A two-dimensional donor in a disc with a magnetic field, a flux line and a Robin wall: Temple and Lehmann bounds

In effective atomic units, H = ½(−i∇ + A)² − 2/r acts in the 2D continuum region r < 4, with ∂ψ/∂r = −0.25ψ at r = 4. The vector potential A_φ = 0.125r + (1/3)/r describes a uniform field B = 0.25 and a line of 1/3 flux quanta at the centre. States go as e^(imφ). The wave function is regular at r = 0. Enclose E, the second level with m = −1. Levels are counted within that sector.

Bounds, including intermediate ones, are rounded outwards (lower ones down, upper ones up). Gaps and percentages come from the printed numbers.

If E < ρ ≤ E₃, the third level, then (H − E)(H − ρ) ≥ 0. That gives Temple's E ≥ ⟨H⟩ − variance/(ρ − ⟨H⟩) whenever ⟨H⟩ < ρ. Here ½(m/r + A_φ)² = (2/9)/r² − 1/12 + 0.0078125r², so the kinetic energy has angular momentum 2/3. A polynomial with two nodes whose local energy Hψ/ψ is proved to exceed 0.457 shows that E₃ does too. Rounding down, take ρ = 0.45.

Put r = 4x and write the radial function as r^(2/3) f(x). On 0 < x < 1,
  Hf = [−3x f″ − 7f′ − (48 + 8x − 12x³)f]/(96x).
The measure is x^(7/3) dx, and f needs f′(1) = −(5/3)f(1). The first four basis functions are
  f₁ = 8 − 5x,  Hf₁ = −(349/96)/x + 11/6 + (5/12)x + x² − (5/8)x³
  f₂ = 11x − 8x²,  Hf₂ = −(77/96)/x − 23/6 + (37/12)x + (2/3)x² + (11/8)x³ − x⁴
  f₃ = 14x² − 11x³,  Hf₃ = −35/12 − (81/32)x + (13/3)x² + (11/12)x³ + (7/4)x⁴ − (11/8)x⁵
  f₄ = 17x³ − 14x⁴,  Hf₄ = −(221/32)x + (5/6)x² + (67/12)x³ + (7/6)x⁴ + (17/8)x⁵ − (7/4)x⁶
i, j | ⟨fᵢ, fⱼ⟩ | ⟨fᵢ, Hfⱼ⟩ | ⟨Hfᵢ, Hfⱼ⟩
1, 1 | 5643/1040 | −3043611/760760 | ≈4.27258508
1, 2 | 17037/3952 | −297783/108680 | ≈2.52093067
2, 2 | 12123/3344 | −576999/292600 | ≈1.61318583
1, 3 | 135/38 | ≈−2.04710528 | ≈1.71767315
2, 3 | 32427/10450 | ≈−1.50415738 | ≈1.17814475
3, 3 | 21033/7700 | ≈−1.14285776 | ≈0.919140156
1, 4 | 6291/2090 | ≈−1.61636336 | ≈1.30142254
2, 4 | 27/10 | ≈−1.19548502 | ≈0.941814871
3, 4 | 52677/21700 | ≈−0.892877541 | ≈0.783520006
4, 4 | 32373/14756 | ≈−0.673462410 | ≈0.720477011

The 2×2 secular equation ε² + 1.45428ε + 0.351490 ≈ 0 has roots −1.1481 and −0.30613 (rounded up), so E ≤ −0.30613. Lehmann's vector, which maximizes the Temple bound, is near
  f = f₁ − 2f₂ = 8 − 27x + 16x²,
  Hf = −(65/32)/x + 19/2 − (23/4)x − (1/3)x² − (27/8)x³ + 2x⁴,
with ⟨H⟩ ≈ −0.346 and variance 0.1193. Subtracting 0.1193/0.796 ≈ 0.150 gives E ≥ −0.496.
The 3×3 secular equation ε³ + 1.20792ε² − 0.553653ε − 0.391096 ≈ 0 has roots −1.4038, −0.43886 and 0.63480 (rounded up), so E ≤ −0.43886. Lehmann's vector is near
  f = 3f₁ − 7f₂ + f₃ = 24 − 92x + 70x² − 11x³,
  Hf = −(127/24)/x + 353/12 − (2195/96)x + (8/3)x² − (127/12)x³ + (35/4)x⁴ − (11/8)x⁵,
with ⟨H⟩ ≈ −0.3813 and variance 0.09872. Subtracting 0.09872/0.8313 ≈ 0.1188 gives E ≥ −0.501.
The 4×4 secular equation ε⁴ − 0.908419ε³ − 3.90609ε² + 0.164299ε + 0.791625 ≈ 0 has roots −1.5144, −0.46810, 0.45918 and 2.4319 (rounded up), so E ≤ −0.46810. Lehmann's vector is near
  f = f₁ − 5f₃ + 2f₄ = 8 − 5x − 70x² + 89x³ − 28x⁴,
  Hf = −(349/96)/x + 197/12 − (71/96)x − 19x² + (143/24)x³ − (77/12)x⁴ + (89/8)x⁵ − (7/2)x⁶,
with ⟨H⟩ ≈ −0.326 and variance 0.1324. Subtracting 0.1324/0.776 ≈ 0.171 gives E ≥ −0.497.

More polynomials close the gap, which is given relative to Δ = E₃ − E ≈ 0.929:
functions | Ritz upper | Temple with Ritz's vector | Lehmann lower | gap/Δ | seconds
2 | −0.30 | −0.62 | −0.50 | 0.22 | 0.003
3 | −0.438 | −0.580 | −0.495 | 0.061 | 0.003
4 | −0.468 | −0.503 | −0.495 | 0.029 | 0.005
5 | −0.4714 | −0.4750 | −0.4732 | 0.0019 | 0.008
7 | −0.4716493 | −0.4716565 | −0.4716535 | 4.5e-6 | 0.01
9 | −0.4716495379 | −0.4716495427 | −0.4716495403 | 2.6e-9 | 0.01

At ρ = 0.45, raising the lower bound from −0.495 to −0.4716495403 closes 86% of the 4-function gap.

Local-energy bounds on the same level with ∂ψ/∂r = −σψ at r = 4:
σ | lower | upper
0 | −0.53398 | −0.53397
0.2 | −0.48245 | −0.48244
2 | −0.31459 | −0.31458
∞ (ψ = 0) | −0.21791 | −0.21790